The mixture A₃B₂C in a two-dimensional trap, with Gaussian forces

Three bosons A of mass 1, two bosons B of mass 2 and one particle C of mass 4 move in ℝ², each with p²/2m + ½mx² (ħ = ω = 1). A pair at distance r has V = −4 exp(−r²/2.25) for AA, V = −8 exp(−r²/2.25) for AB, V = −8 exp(−r²/2.25) for AC, V = 0 for BB and V = −8 exp(−r²/2.25) for BC. E is the ground-state energy.

Bounds, including those on the pairs' levels, are rounded outwards (lower ones down, upper ones up). The gap and percentages come from the printed numbers.

The total mass is 3 + 4 + 4 = 11. Post's identity makes H − 1 a sum of pair terms ½wp² + ½kr² + V, with k = mm′/11 and w = (m + m′)²/(11mm′). Bazley's projection certifies their levels.
pair | number | k | w | √(wk) | first order | level ≥
AA | 3 | 1/11 | 4/11 | 0.1818 | 0.1818 − 2.1176 | −2.9284
AB | 6 | 2/11 | 9/22 | 0.2727 | 0.2727 − 4.8000 | −6.3623
AC | 3 | 4/11 | 25/44 | 0.4545 | 0.4545 − 5.1429 | −6.0602
BB | 1 | 4/11 | 4/11 | 0.3636 | 0.3636 + 0 | 0.3636
BC | 2 | 8/11 | 9/22 | 0.5455 | 0.5455 − 6.0000 | −6.2919
So E ≥ 1 − 3 × 2.9284 − 6 × 6.3623 − 3 × 6.0602 + 0.3636 − 2 × 6.2919 = −76.3598.

The internal kinetic energy of A₃ and B₂ can be reshared, since any normalized mix of pᵢ − P/N, pⱼ − P′/N′ and two species' relative momentum is conjugate to r, with P and P′ their total momenta. A share s from N bosons of total mass M gives like pairs w = 4s/M, and n unlike pairs √w = Σ√(s(N − 1)²/Mn) + √((M + M′)²/11MM′n). A gives 0.314 (was 3/11) to AA, 0.449 (was 4/11) to AB and 0.237 (was 4/11) to AC; B gives 0.7 (was 3/11) to AB, 0.03 (was 4/11) to BB and 0.27 (was 4/11) to BC (0.42 s to optimize).
pair | w, rounded down | √(wk) | first order | level ≥
AA | 0.314 × 4/3 ≥ 0.41866 | 0.1951 | 0.1951 − 2.0473 | −2.8565
AB | [√(0.449 × 2/9) + √(0.7 × 1/24) + √(49/792)]² ≥ 0.54080 | 0.3136 | 0.3136 − 4.5287 | −6.1326
AC | [√(0.237 × 4/9) + √(49/396)]² ≥ 0.45740 | 0.4078 | 0.4078 − 5.3388 | −6.2484
BB | 0.03 × 1 ≥ 0.030000 | 0.1044 | 0.1044 + 0 | 0.1044
BC | [√(0.27 × 1/8) + √(2/11)]² ≥ 0.37223 | 0.5203 | 0.5203 − 6.0700 | −6.3670
Now E ≥ 1 − 3 × 2.8565 − 6 × 6.1326 − 3 × 6.2484 + 0.1044 − 2 × 6.3670 = −75.7399.

From above take exp(−½Σar²), with a = 0.5 for AA, 1 for AB, 1.5 for AC, 0.79 for BB and 2.3 for BC. A pair has ⟨r²⟩ = R and ⟨exp(−r²/2.25)⟩ = (1 + R/2.25)^(−1), where R is its resistance in a network of conductances a. Modes within A have stiffness 3 × 0.5 + 2 × 1 + 1 × 1.5 = 5 and within B have stiffness 3 × 1 + 2 × 0.79 + 1 × 2.3 = 6.88. Energies are rounded up.
pair | R | (1/2)a(1/m + 1/m′) | (1/2)kR | ⟨V⟩ | all such pairs
AA | 2/5 ≈ 0.4000 | 0.50000 | 0.01819 | −3.39622 | −8.63409
AB | (2/3)/5 + (1/2)/6.88 + 1/8.2747 ≈ 0.326858 | 0.75000 | 0.02972 | −6.98525 | −37.23318
AC | (2/3)/5 + 1/7.10377 ≈ 0.274104 | 0.93750 | 0.04984 | −7.13124 | −18.43170
BB | 2/6.88 ≈ 0.2907 | 0.39500 | 0.05286 | 0 | 0.44786
BC | (1/2)/6.88 + 1/7.1714 ≈ 0.212117 | 0.86250 | 0.07714 | −7.31078 | −12.74228
With the centre of mass, E ≤ −75.5933.

So −75.7399 ≤ E ≤ −75.5933. The gap 0.1466 is 0.17% of the trial state's Σ|⟨V⟩| = 88.1, and resharing closed 81% of Post's. Gaussians of the unrounded widths overshoot the reshared levels by totals of 0.0054 for AA, 0.0260 for AB, 0.0041 for AC, 0.0001 for BB and 0.0215 for BC, leaving 0.0895 for the trial state's extra kinetic energy and rounding.

Changing only AB gives:
V for AB | A's share to AB | Post | reshared | upper
8 exp(−r²/2.25) | 0.043 | −30.359 | −29.363 | −8.352
−4 exp(−r²/2.25) | 0.29 | −55.291 | −54.931 | −54.877
−16 exp(−r²/2.25) | 0.62 | −120.165 | −118.664 | −118.267